The Lipkin–Meshkov–Glick model with 8 fermions: bounds from sums of squares

Eight fermions occupy two 8-fold levels a distance 8 apart, in the multiplet of largest quasi-spin. They have the pair-scattering term −(S₊² + S₋²)/2. On the 9 states of S = 4, with [S_x, S_y] = iS_z,
H = −S_x² + S_y² + 8 S_z.
Bound the lowest eigenvalue E.

Bounds are rounded outwards (lower ones down, upper ones up). Gaps and percentages come from the printed numbers, unless stated otherwise.

A coherent state along the unit vector n has ⟨S_x²⟩ = 14 n_x² + 2, so ⟨H⟩ = −14 n_x² + 14 n_y² + 32 n_z. At n = (0, 0, −1), E ≤ −32.00. At the unrounded minimum the curvatures of ⟨H⟩/S are 1.000 and 15.00, so harmonic fluctuations would lower its −32.000 by (√15.00 − √1.000)²/4, to −34.064 (uncertified). With m the projection on the unrounded best n, the states m = 3 and 2 lie 8.00 and 16.0 above m = 4, and |⟨4|H|2⟩| ≈ 5.29. Mixing m ≥ 2 gives E ≤ −33.591 and m ≥ 0 gives E ≤ −33.843.

Berezin–Lieb. H is an integral over coherent-state projectors, which resolve the identity, of a function found by S_x → 5 n_x and S_x² → 5·5.5 n_x² − 2.5. So E is at least that function's minimum on the sphere. The function is −27.5 n_x² + 27.5 n_y² + 40 n_z. Adding 27.5 (n² − 1) and completing squares, E ≥ −27.5 − 20²/27.5 ≥ −42.05.

Real squares. Adding 1 times the Casimir S_x² + S_y² + S_z² = 20 gives H + 20 = 2 S_y² + S_z² + 8 S_z. Completing each square, E ≥ −20 − 4² ≥ −36.00. Equality would need the sharp values S_y = 0 and S_z = −4, against ΔS_x ΔS_y ≥ |⟨S_z⟩|/2 = 2.

Complex squares are positive too, and bring in the commutators:
A = 0.1 S_x − 0.45 iS_y, A†A = 0.01 S_x² + 0.2025 S_y² + 0.045 S_z,
B = 1.1 S_z + 3.775, B†B = 1.21 S_z² + 8.305 S_z + 14.250625.
With 1.1 times the Casimir,
H + 22 = 0.1 S_x² + 2.1 S_y² + 1.1 S_z² + 8 S_z = A†A/0.1 + B†B/1.1 + r S_y² − 3.775²/1.1,
where r = 2.1 − 0.45²/0.1 ≈ 0.075 > 0. So E ≥ −22 − 3.775²/1.1 ≥ −34.96.

Diagonalization gives E ≤ −33.86030, which is about 1.86 below the best coherent state's −32.000. Gaps are shares of that 1.86. The ground state's unrounded moments give ⟨A†A/0.1⟩ ≈ 0.34, ⟨B†B/1.1⟩ ≈ 0.69 and ⟨r S_y²⟩ ≈ 0.058. The harmonic estimate is too low by 11%. The best sums of squares of polynomials of degree d in the spin give these bounds, beside the (uncertified) moments of their dual solutions. Each row has its own certificate, which isn't printed, so d = 1 can beat the rounded squares above.
d | operators | E ≥ | gap | ⟨S_x²⟩ | ⟨S_y²⟩ | ⟨S_z²⟩ | ⟨S_z⟩ | time
1 | 4 | −34.92679 | 57% | 7.87 | 0.37 | 11.76 | −3.43 | 20 ms
2 | 9 | −33.86071 | 0.022% | 4.70 | 0.77 | 14.53 | −3.74 | 50 ms
3 | 16 | −33.86031 | 0.00054% | 4.69 | 0.77 | 14.54 | −3.74 | 0.2 s
exact | – | −33.86031 | – | 4.69 | 0.77 | 14.54 | −3.74 | –

For other spins, with the linear terms multiplied by S/4, the energy, that scale and each method's gap are below. The row S = 4 uses the figures above, and the others unrounded ones.
S | E ≤ | scale | Berezin–Lieb | real squares | d = 1 | d = 2
2 | −8.71 | 0.718 | 726% | 179% | 102% | ≤0.01%
4 | −33.86 | 1.86 | 440% | 115% | 57% | 0.022%
8 | −132.45 | 4.45 | 307% | 80% | 36% | 0.040%
16 | −522.15 | 10.2 | 237% | 57% | 23% | 0.053%